A waveguide of width 2 with two bulges

x | 0 | 4 | 10 | 16 | 18 | 22 | 28 | 29 | 35
ceiling | 2 | 1 | 3 | 3 | 1 | 2 | 2 | 4 | 2
floor | 0 | 0 | 0 | 0 | 0 | 0 | 0 | 0 | 0

Two hard walls run straight between these heights, and level beyond them. Bound the eigenvalues λₙ of −∇² below the continuum.

Bounds are rounded outwards (lower ones down, upper ones up), and all levels with the potential V are rounded down. Gaps and percentages come from the printed numbers, and those over 300% keep two significant digits.

The continuum's edge is π²/4 = 2.467401. A cross-section of width w costs at least V = π²/w², so the lowest level of −f″ + Vf is a lower bound. Trial states f(x) times the local transverse ground state instead see W = V + (π²(a² + ab + b²)/3 + (a − b)²/4)/w², where a and b are the floor's and ceiling's slopes. So every level of −f″ + Wf is an upper bound (Born–Huang).

x | w | a, b | Ww²
0 to 4 | 2 to 1 | 0, −1/4 | 49π²/48 + 1/64 = 10.09
4 to 10 | 1 to 3 | 0, 1/3 | 28π²/27 + 1/36 = 10.26
10 to 16 | 3 | 0, 0 | π² = 9.870
16 to 18 | 3 to 1 | 0, −1 | 4π²/3 + 1/4 = 13.41
18 to 22 | 1 to 2 | 0, 1/4 | 49π²/48 + 1/64 = 10.09
22 to 28 | 2 | 0, 0 | π² = 9.870
28 to 29 | 2 to 4 | 0, 2 | 7π²/3 + 1 = 24.03
29 to 35 | 4 to 2 | 0, −1/3 | 28π²/27 + 1/36 = 10.26

At the energy edge − κ², the solution that decays on the left starts with f′/f = κ. By Sturm, a level lies lower exactly if f has a node or ends with f′/f < −κ. In unit steps, integrate with each step's least V at κ = 1.3, and with its largest W at κ = 1.1. The integration carries unrounded values.

to x | w there | least V | f′/f | largest W | f′/f
1 | 7/4 | 2.467 | 1.300 | 3.295 | 1.406
2 | 3/2 | 3.223 | 1.551 | 4.485 | 1.784
3 | 5/4 | 4.386 | 1.891 | 6.458 | 2.275
4 | 1 | 6.317 | 2.349 | 10.091 | 2.970
5 | 4/3 | 5.552 | 2.187 | 10.263 | 3.001
6 | 5/3 | 3.553 | 1.682 | 5.773 | 2.135
7 | 2 | 2.467 | 1.325 | 3.695 | 1.583
8 | 7/3 | 1.813 | 1.053 | 2.566 | 1.182
9 | 8/3 | 1.388 | 0.831 | 1.885 | 0.859
10 | 3 | 1.097 | 0.639 | 1.443 | 0.572
11 | 3 | 1.097 | 0.588 | 1.097 | 0.250
12 | 3 | 1.097 | 0.572 | 1.097 | 0.063
13 | 3 | 1.097 | 0.567 | 1.097 | −0.100
14 | 3 | 1.097 | 0.566 | 1.097 | −0.302
15 | 3 | 1.097 | 0.565 | 1.097 | −0.692
16 | 3 | 1.097 | 0.565 | 1.097 | −3.218
17 | 2 | 1.097 | 0.565 | 3.352 | node
18 | 1 | 2.467 | 1.226 | 13.409 | –
19 | 5/4 | 6.317 | 2.340 | 10.091 | –
20 | 3/2 | 4.386 | 1.909 | 6.458 | –
21 | 7/4 | 3.223 | 1.577 | 4.485 | –
22 | 2 | 2.467 | 1.319 | 3.295 | –
23 | 2 | 2.467 | 1.301 | 2.467 | –
24 | 2 | 2.467 | 1.300 | 2.467 | –
25 | 2 | 2.467 | 1.300 | 2.467 | –
26 | 2 | 2.467 | 1.300 | 2.467 | –
27 | 2 | 2.467 | 1.300 | 2.467 | –
28 | 2 | 2.467 | 1.300 | 2.467 | –
29 | 4 | 0.617 | 0.476 | 6.007 | –
30 | 11/3 | 0.617 | 0.204 | 0.763 | –
31 | 10/3 | 0.734 | 0.132 | 0.924 | –
32 | 3 | 0.888 | 0.212 | 1.140 | –
33 | 8/3 | 1.097 | 0.421 | 1.443 | –
34 | 7/3 | 1.388 | 0.689 | 1.885 | –
35 | 2 | 1.813 | 0.968 | 2.566 | –

The first ends above −1.3 with no node, so no level is below 0.7774. The second has a node, so λ₁ ≤ 1.258. These and finer steps give these levels, where with V only the first is a bound:

step | levels with V | with W
1 | 0.9611, 1.187, 1.453, 1.562, 1.863, 2.192, 2.364 | 1.245, 1.387, 1.664, 2.236, 2.261
1/4 | 1.043, 1.203, 1.509, 1.690, 1.968, 2.329 | 1.226, 1.241, 1.592, 2.005, 2.123
1/32 | 1.073, 1.208, 1.527, 1.736, 2.002, 2.3741 | 1.207, 1.221, 1.574, 1.948, 2.089

Cutting off a lead 1.5 widths down with a Robin wall of coefficient κ leaves a tail that costs at least its threshold minus κ². So λₙ is at least the smaller of that and the cut region's n-th level, which finite elements bound by Lehmann–Goerisch. The same functions, with tails that decay at the rate κ, give upper bounds. Binding is the edge minus the upper bound.

n | κ | lower | upper | binding/edge | gap/binding
1 | 1.141 | 1.16406 | 1.16407 | 52.8% | 0.00077%
2 | 1.117 | 1.21830 | 1.21831 | 50.6% | 0.00080%
3 | 0.9502 | 1.56420 | 1.56422 | 36.6% | 0.0022%
4 | 0.7732 | 1.86930 | 1.86932 | 24.2% | 0.0033%
5 | 0.6305 | 2.06973 | 2.06974 | 16.1% | 0.0025%
6 | 0.09407 | 2.458529 | 2.458542 | 0.36% | 0.15%

Neumann cuts at x = 0 and 35 leave level 7 at or above 2.638, so exactly six levels lie below the edge. Of the binding energies of the first six, in steps of 1/32, V gives 107%, 101%, 104%, 122%, 117% and 1100%, and W gives 97%, 100%, 99%, 87%, 95% and nothing.